Cutting a 12-site piece of the triangular lattice into fragments: lower bounds in the Hubbard model

The sites, with one orbital each, lie on a triangular grid:

   1   2
 3   4   5   6
   7   8   9  10
        11  12

The 23 nearest-neighbour bonds are 1–2, 3–4–5–6, 7–8–9–10, 11–12, 1–3, 1–4, 2–4, 2–5, 3–7, 4–7, 4–8, 5–8, 5–9, 6–9, 6–10, 8–11, 9–11, 9–12 and 10–12. The Hamiltonian is H = −t Σ hᵢⱼ + U Σ nᵢ↑nᵢ↓, where hᵢⱼ = Σσ (c†ᵢσ cⱼσ + h.c.) hops along a bond. Here t = 1 and U = 4, so energies are in units of t.

We bound E₀, the lowest energy of this finite lattice model with 12 electrons, using interacting pieces of at most four sites.

Bounds are rounded outwards (lower ones down, upper ones up, after a tiny safety margin that can shift even round values), unless marked “about”. Gaps and percentages come from the printed numbers.

From above, the best determinant found, which breaks spin symmetry with |n↑ − n↓| up to 0.74, gives −7.731 and a Lanczos vector of spin 0 over 853,776 determinants gives E₀ ≤ −9.573, with a hopping energy of −16.6. For a lower bound, put xᵢ = nᵢ − 1 and qᵢ = xᵢ²/2. Since Σxᵢ = 0, the on-site terms equal 4Σqᵢ, and any multiple μΣxᵢ can be subtracted. If H is cut into pieces, E₀ is at least the sum of their lowest eigenvalues, each taken over all electron numbers N and spins S (Anderson's bound).

Start with the triangles. Each term is shared equally among those of the 12 pieces that contain it. Here μ = 2.4. Like pieces share a row.

piece | how many | N, S | energy ≥
−h₁₂ − 0.5(h₁₄ + h₂₄) + 2(q₁ + q₂) + (2/3)q₄ − 1.2(x₁ + x₂) − 0.4x₄ | 6 | 4, 1 | −1.540
−0.5(h₂₄ + h₄₅) − h₂₅ + 2q₂ + (2/3)q₄ + q₅ − 1.2x₂ − 0.4x₄ − 0.6x₅ | 4 | 3, 1/2 | −1.670
−0.5(h₄₅ + h₄₈ + h₅₈) + (2/3)q₄ + q₅ + q₈ − 0.4x₄ − 0.6(x₅ + x₈) | 2 | 4, 1 | −1.090

So E₀ ≥ −6×1.540 − 4×1.670 − 2×1.090 = −18.100. The pieces' ground states disagree: ⟨h₂₄⟩ is 0.27 in {2, 4, 5} but 0.55 in {1, 2, 4} (the symmetry-averaged trial state has 0.91), and ⟨q₄⟩ is 0.058 in {2, 4, 5} but 0.162 in {4, 5, 8} (the trial state has 0.177). Moving a little of a term to the piece where it contributes the higher energy raises the sum.

The next table tunes the shares, then adds a free-electron piece that spans the whole graph (its minimum is −Σ|one-electron levels|), and then lets overlapping pieces trade terms Sᵢ·Sⱼ, xᵢxⱼ and longer hops that cancel in the sum. Each entry has its own tuned μ.

pieces | how many | sites in each | equal | tuned | free piece | trades | gap/hopping energy | seconds
bonds | 23 | 2 | −35.60 | −35.54 | −17.10 | −17.10 | 45% | 0.5
connected triples | 50 | 3 | −22.13 | −15.91 | −14.24 | −14.05 | 27% | 3.0
triangles | 12 | 3 | −17.40 | −16.93 | −14.37 | −14.33 | 29% | 0.5
connected sets of four | 101 | 4 | −20.81 | −12.39 | −12.24 | −11.72 | 13% | 21
fused triangles (joined in pairs where they share a bond) | 13 | 4 | −13.79 | −12.39 | −12.24 | −11.72 | 13% | 0.7

For the connected sets of four, the three steps remove 75%, 1% and 5% of the equal shares' gap. Without the free piece, the tuned bonds do worse than simply dropping U, which gives about −19.17.

Here is a whole certificate on the fused triangles, with the shares from the column “free piece” rounded. Here μ = 0.47. Copies are images under the symmetries of H. A piece's slack is its mean in the symmetry-averaged trial state less its bound.

piece | copies | N, S | energy ≥ | slack
−0.42h₁₂ − 0.47h₁₃ − 0.36h₁₄ − 0.2h₂₄ − 0.24h₃₄ + 2.46q₁ + 0.64q₂ + 0.89q₃ + 0.37q₄ − 0.27x₁ − 0.02x₂ − 0.12x₃ − 0.06x₄ | 4 | 4, 0 | −0.831 | 0.150
−0.46h₁₂ − 0.28h₁₄ − 0.53h₂₄ − 0.56h₂₅ − 0.36h₄₅ + 0.65q₁ + 3q₂ + 1.08q₄ + 0.91q₅ − 0.01x₁ − 0.3x₂ − 0.06x₄ − 0.02x₅ | 4 | 4, 0 | −1.030 | 0.286
−0.16h₂₄ − 0.19(h₂₅ + h₄₅) − 0.12h₄₈ − 0.15h₅₈ + 0.36q₂ + 0.55q₄ + 0.88q₅ + 0.2q₈ − 0.04x₂ − 0.09x₅ + 0.02x₈ | 4 | 4, 0 | −0.390 | 0.141
0.02(q₅ + q₈) | 1 | 2, 0 or 2, 1 | −0.001 | 0.008
−0.12(h₁₂ + h₁₄ + h₃₄ + h₃₇ + h₆,₁₀ + h₉,₁₀ + h₉,₁₂ + h₁₁,₁₂) − 0.06(h₁₃ + h₁₀,₁₂) − 0.11(h₂₄ + h₄₇ + h₆₉ + h₉,₁₁) − 0.25(h₂₅ + h₅₆ + h₇₈ + h₈,₁₁) − 0.33(h₄₅ + h₄₈ + h₅₉ + h₈₉) − 0.4h₅₈ − 0.07(x₁ + x₃ + x₁₀ + x₁₂) − 0.11(x₂ + x₆ + x₇ + x₁₁) − 0.23(x₄ + x₉) − 0.29(x₅ + x₈) | 1 | free | −3.310 | 0.424

So E₀ ≥ −4×0.831 − 4×1.030 − 4×0.390 − 0.001 − 3.310 = −12.315. The slacks of all copies add up to 2.740, which is this certificate's gap up to rounding, and 42% of that lies in the piece on {1, 2, 4, 5} and its images. The best entry in the table of all the cuts gives −11.72 ≤ E₀ ≤ −9.573.